The dipole moment μ_z of difluorocarbene from density matrices under an energy cap

Difluorocarbene, CF₂, lies in the yz plane, with z pointing from C along the bisector of its two equal bonds. It has C–F = 1.30 Å and ∠FCF = 105°. Ĥ is the Coulomb Hamiltonian of 10 electrons (14 more are frozen) in 8 orbitals: 5a₁² 1b₁² 1a₂² 4b₂² 6a₁² of Hartree–Fock (RHF) in cc-pVDZ, and the 3 virtual combinations closest to the STO-3G space. Its rounded integrals define a finite-basis problem, not the continuum one. Energies are in mEh, with totals counted from E(RHF) = −236.673 Eh. The Fock levels are 5a₁ −795 (85% on F), 1b₁ −774 (84% on F), 1a₂ −693 (100% on F), 4b₂ −679 (100% on F), 6a₁ −472 (77% on C), 2b₁ 153 (84% on C), 5b₂ 521 (71% on C) and 7a₁ 574 (64% on C). Percentages are uncertified weights of orbitals on sets of like atoms and, below, of vectors in excitations i → a of the RHF determinant (only the largest are listed).

ψ is the lowest of 318 ¹A₁ states (in C₂v), and A is the dipole moment μ_z, Σqz over all charges q, about the centre of nuclear charge (in D). Operators are projected on these states. Enclose ⟨A⟩ in ψ by semidefinite programs over the 319 elements of the one- and two-electron density matrices, given the electron number N, the spin S and an upper bound U on the energy. Bounds are rounded outwards. Widths are taken from the printed bounds; other table entries, intermediate steps and diagnostics use unrounded values.

The one-electron matrix of A has the rounded eigenvalues −0.95, −0.94, −0.87, −0.79, 0.35, 2.41, 2.83, 4.77, and the frozen electrons add −2.52. Filling the unrounded ones from either end with 5 pairs gives A₋ = −9 ≤ A ≤ A₊ = 16.7. Shell by shell, RHF gives −2.521 (frozen electrons) − 2×0.203 (5a₁) − 2×0.510 (1b₁) − 2×0.867 (1a₂) − 2×0.792 (4b₂) + 2×3.771 (6a₁) ≈ 0.28. Every state has ⟨O†O⟩ ≥ 0 for O ~ aa (D), a†a† (Q) and a†a (G), and ⟨O†O + OO†⟩ ≥ 0 for aaa (T1) and a†aa (T2). For O ~ a†a that keep its spin and spatial symmetry, the eigenstate ψ also obeys 5 Brillouin equations ⟨[Ĥ, O]⟩ = 0 (B) and, being the lowest, stability, ⟨[O†, [Ĥ, O]]⟩ ≥ 0 (St). So ⟨A⟩ lies between the extremes of A over all density matrices that pass these tests and have ⟨Ĥ⟩ ≤ U; no gap is needed. With U = −36.51, from full CI, verified dual solutions give these intervals, whose widths are in units of 0.0398, the distance from RHF's 0.2765 to the uncertified true 0.3163:
conditions | largest block | seconds | energy ≥ | ⟨A⟩ | width
D and occupations ≤ 2 | 13 | 0.42 | −7991 | [−9.0, 13.8] | 570
DQ | 13 | 0.57 | −165 | [−1.4, 4.4] | 150
DQG | 18 | 1.3 | −41.2 | [−0.05, 0.75] | 20
DQG + B | 18 | 1.2 | −41.2 | [0.16, 0.54] | 9.5
DQG + T1 + T2 | 132 | 28 | −36.70 | [0.23, 0.40] | 4.3
DQG + T1 + T2 + B | 132 | 27 | −36.70 | [0.283, 0.353] | 1.8

B removes 52% of the DQG width. It cannot raise the energy bound, since the relaxed set is closed under orbital rotations. T1 and T2 take the distance from that bound to U from 4.69 to 0.19, for which a square-root law predicts a width of 0.8×√(0.19/4.69) ≈ 0.16; it is 0.17. Keeping occupations between 0 and 2, DQG + B gives [0.09, 0.56] without D, [0.05, 0.94] without Q and [−0.6, 3.8] without G.

On states of this N and S, with the squares O†O sorted by O's spin, the DQG certificates read, with rounded multipliers, A + 0.05 ⪰ 0.0434(U − Ĥ) + squares, whose mean in ψ includes 59% from singlet G, 14% from triplet G and 12% from singlet Q; and 0.75 − A ⪰ 0.0433(U − Ĥ) + squares, whose mean in ψ includes 65% from singlet G, 12% from singlet Q and 11% from triplet G. DQG's extreme one-electron density matrices (uncertified) differ most in:
element | of A | at the minimum | in ψ | at the maximum
1b₁–2b₁ | 1.21 | −0.002 | 0.065 | 0.157
6a₁–7a₁ | 0.97 | −0.118 | −0.056 | −0.012
5a₁–7a₁ | 0.44 | −0.006 | 0.011 | 0.030
6a₁ | 3.77 | 1.932 | 1.956 | 1.965
The minimum has |⟨[Ĥ, O]⟩| = 110 for the rotation of 1b₁ into 2b₁, and a violated doublet T2 condition, led by a†(7a₁) a(5b₂) a(6a₁). The maximum has |⟨[Ĥ, O]⟩| = 130 for the rotation of 1b₁ into 2b₁, and a violated doublet T2 condition, led by a†(7a₁) a(5b₂) a(6a₁).

Looser caps give these intervals, beside the extremes over genuine states under the same cap:
cap U | all ¹A₁ states (uncertified) | DQG | DQG + B | DQG + B + St
none | – | [−9.0, 16.7] | [−6.7, 16.6] | [−3.7, 11.0]
0 (RHF) | [−0.8, 1.4] | [−0.9, 1.6] | [−0.4, 1.0] | [−0.4, 1.0]
−34.9 (CISD) | [0.08, 0.55] | [−0.11, 0.82] | [0.12, 0.57] | [0.12, 0.57]
−36.51 (full CI) | [0.299, 0.333] | [−0.05, 0.75] | [0.16, 0.54] | [0.16, 0.54]

Under the RHF cap, DQG + B gives a narrower interval than perfect knowledge of which density matrices belong to states would. With no cap, B and St leave 57% of DQG's interval, and B alone 91%. The RHF value, 0.2765, is first excluded by DQG + T1 + T2 + B, and that proves that correlation in this space raises ⟨A⟩ by 0.006 to 0.077 D. ⟨A⟩ is positive, as DQG + B is the first to prove.